The equation of state of the two-orbital Kanamori model on the cross-linked ladder

Spin-½ electrons move on an infinite one-dimensional lattice with sites A and B in each cell. Each site i also has a second orbital, labelled i′. Each cell's bonds, with the far end's cell offset in brackets, are of three types:
  α (legs): A–A(1), B–B(1), with t = 1, t′ = 0.5
  β (rungs): A–B, with t = 2, t′ = 1
  γ (diagonals): A–B(1), B–A(1), with t = −0.2, t′ = −0.1
Each site has five bonds.

  H = Σ_bonds [−t T_ij − t′ T_i′j′] + Σ_sites [U d_i + U₂ d_i′ + ε′ n_i′ + U′ n_i n_i′ − J_H(2 S_i·S_i′ + (1/2) n_i n_i′ − P_ii′)],

with T_ij = Σ_σ (c†_iσ c_jσ + h.c.), n_i = n_i↑ + n_i↓, d_i = n_i↑ n_i↓, S_i the spin at i and P_ij = c†_i↑ c†_i↓ c_j↓ c_j↑ + h.c. Here U = 8, U₂ = 8, ε′ = 1, U′ = 6.4 and J_H = 0.8. Let e(n) be the ground-state energy per site at n electrons per site. What do bounds on it prove about the chemical potential, the charge gap at n = 3 and phase separation?

Bounds are rounded outwards (lower ones down, upper ones up), and the lines' intercepts down. Percentages come from the printed numbers.

Lower bounds come from Anderson's argument. In a symmetry-averaged state equivalent terms have equal means, so one cell of H − μ Σ (n_i + n_i′) has the same mean as any cluster operator h with the same total coefficient for each type of term. That mean is at least the lowest level of h over all particle numbers. All sites are equivalent. The coefficients are optimized on the sites A0 B0 A1, and then on A0 B0 A1 B1, in 2 s a point. Sites are named by position, so B1 is site B of cell 1. Upper bounds are from matrix-product states of bond dimension up to 56. The gap between the two is given relative to the energy that the upper bound gains over uncorrelated sites, filled at random so as to minimize just the on-site terms.

At n = 3, with sites numbered from 1 as listed, the coefficients on three sites, at μ = 18.76, round to
  h = −2 T_13 − T_1′3′ − 2 T_12 − T_1′2′ + 0.4 T_23 + 0.2 T_2′3′ + 0.28 P_11′ + 0.65 P_22′ + 0.67 P_33′ − 1.45 S_1·S_1′ − 0.86 S_2·S_2′ − 0.89 S_3·S_3′ + 9.14 d_1 + 3.42 d_2 + 3.44 d_3 + 2.98 d_1′ + 6.51 d_2′ + 6.51 d_3′ + 6.95 n_1 n_1′ + 2.52 n_2 n_2′ + 2.53 n_3 n_3′ − 14.2 n_1′ − 10.66 n_2′ − 10.66 n_3′ − 21.32 n_1 − 8.09 n_2 − 8.11 n_3.
With 0, 1, 2, … electrons the lowest levels are about 0.00, −21.88, −36.05, −46.62, −57.01, −63.11, −67.91, −71.09, −73.29, −73.347, −72.49, −70.20, −66.08. The proved minimum gives e ≥ [−73.3475 + 18.76 × 6]/2 ≥ 19.606.

The table's other lower bounds, including all those on 4 sites, come from separate certificates that are not shown. Unless stated otherwise, what follows uses the better lower bound in each row. Each certificate holds at every density, as a line of slope μ below e(n).
n | lower bound, 3 sites | lower bound, 4 sites | upper bound | uncorrelated sites | gap | the better bound's line
1/2 | −1.546 | −1.536 | −1.260 | 0 | 22% | −1.536
1 | −1.449 | −1.056 | −0.893 | 0 | 18% | −4.984 + 3.928n
3/2 | 1.022 | 1.513 | 1.753 | 3.300 | 16% | −8.953 + 6.977n
2 | 4.883 | 5.355 | 5.600 | 6.600 | 25% | −15.741 + 10.548n
5/2 | 11.121 | 11.666 | 12.161 | 13.800 | 30% | −24.052 + 14.287n
3 | 19.606 | 19.846 | 20.434 | 21.000 | 104% | −32.036 + 17.294n
7/2 | 30.093 | 30.108 | 30.488 | 31.500 | 38% | −44.134 + 21.212n
Exactly, e(0) = 0 and e(4) = 42.

Since e is convex, its slopes on either side of n lie between those of any chords to a lower and a higher density. The best chords give:
  n = 1/2: μ ≥ (−1.536 − 0)/0.5 ≥ −3.08 and μ ≤ (−0.893 + 1.536)/0.5 ≤ 1.29
  n = 1: μ ≥ (−1.056 + 1.260)/0.5 ≥ 0.40 and μ ≤ (1.753 + 1.056)/0.5 ≤ 5.62
  n = 3/2: μ ≥ (1.513 + 0.893)/0.5 ≥ 4.81 and μ ≤ (5.600 − 1.513)/0.5 ≤ 8.18
  n = 2: μ ≥ (5.355 − 1.753)/0.5 ≥ 7.20 and μ ≤ (12.161 − 5.355)/0.5 ≤ 13.62
  n = 5/2: μ ≥ (11.666 − 5.600)/0.5 ≥ 12.13 and μ ≤ (20.434 − 11.666)/0.5 ≤ 17.54
  n = 3: μ ≥ (19.846 − 12.161)/0.5 ≥ 15.37 and μ ≤ (30.488 − 19.846)/0.5 ≤ 21.29
  n = 7/2: μ ≥ (30.108 − 20.434)/0.5 ≥ 19.34 and μ ≤ (42 − 30.108)/0.5 ≤ 23.79
The charge gap at n = 3, the jump of the slope, is at most 21.29 − 15.37 = 5.92. Chords cannot show that it is positive.

If two densities coexist, e is linear between them. That rules out these pairs, and any that enclose them:
  0 and 1: mixed with weights 1/2 and 1/2, they have energy at least −0.528, but e(1/2) ≤ −1.260;
  1/2 and 3/2: mixed with weights 1/2 and 1/2, they have energy at least −0.012, but e(1) ≤ −0.893;
  1 and 2: mixed with weights 1/2 and 1/2, they have energy at least 2.149, but e(3/2) ≤ 1.753;
  3/2 and 5/2: mixed with weights 1/2 and 1/2, they have energy at least 6.589, but e(2) ≤ 5.600;
  2 and 3: mixed with weights 1/2 and 1/2, they have energy at least 12.600, but e(5/2) ≤ 12.161;
  5/2 and 7/2: mixed with weights 1/2 and 1/2, they have energy at least 20.887, but e(3) ≤ 20.434;
  3 and 4: mixed with weights 1/2 and 1/2, they have energy at least 30.923, but e(7/2) ≤ 30.488.

At a given μ the density minimizes e − μn. A line a + sn and a trial value Φ of e − μn then require a + (s − μ)n ≤ Φ.
  At μ = 4 the state with n = 1 reaches −4.893, so n ≥ (−4.893 + 1.536)/(0 − 4) ≥ 0.83 and n ≤ (−4.893 + 8.953)/(6.977 − 4) ≤ 1.37.
  At μ = 8.5 the state with n = 2 reaches −11.400, so n ≥ (−11.400 + 8.953)/(6.977 − 8.5) ≥ 1.60 and n ≤ (−11.400 + 15.741)/(10.548 − 8.5) ≤ 2.12.
  At μ = 12.5 the state with n = 2 reaches −19.400, so n ≥ (−19.400 + 8.953)/(6.977 − 12.5) ≥ 1.89 and n ≤ (−19.400 + 24.052)/(14.287 − 12.5) ≤ 2.61.
  At μ = 17 the state with n = 3 reaches −30.566, so n ≥ (−30.566 + 24.052)/(14.287 − 17) ≥ 2.40 and n ≤ (−30.566 + 44.134)/(21.212 − 17) ≤ 3.23.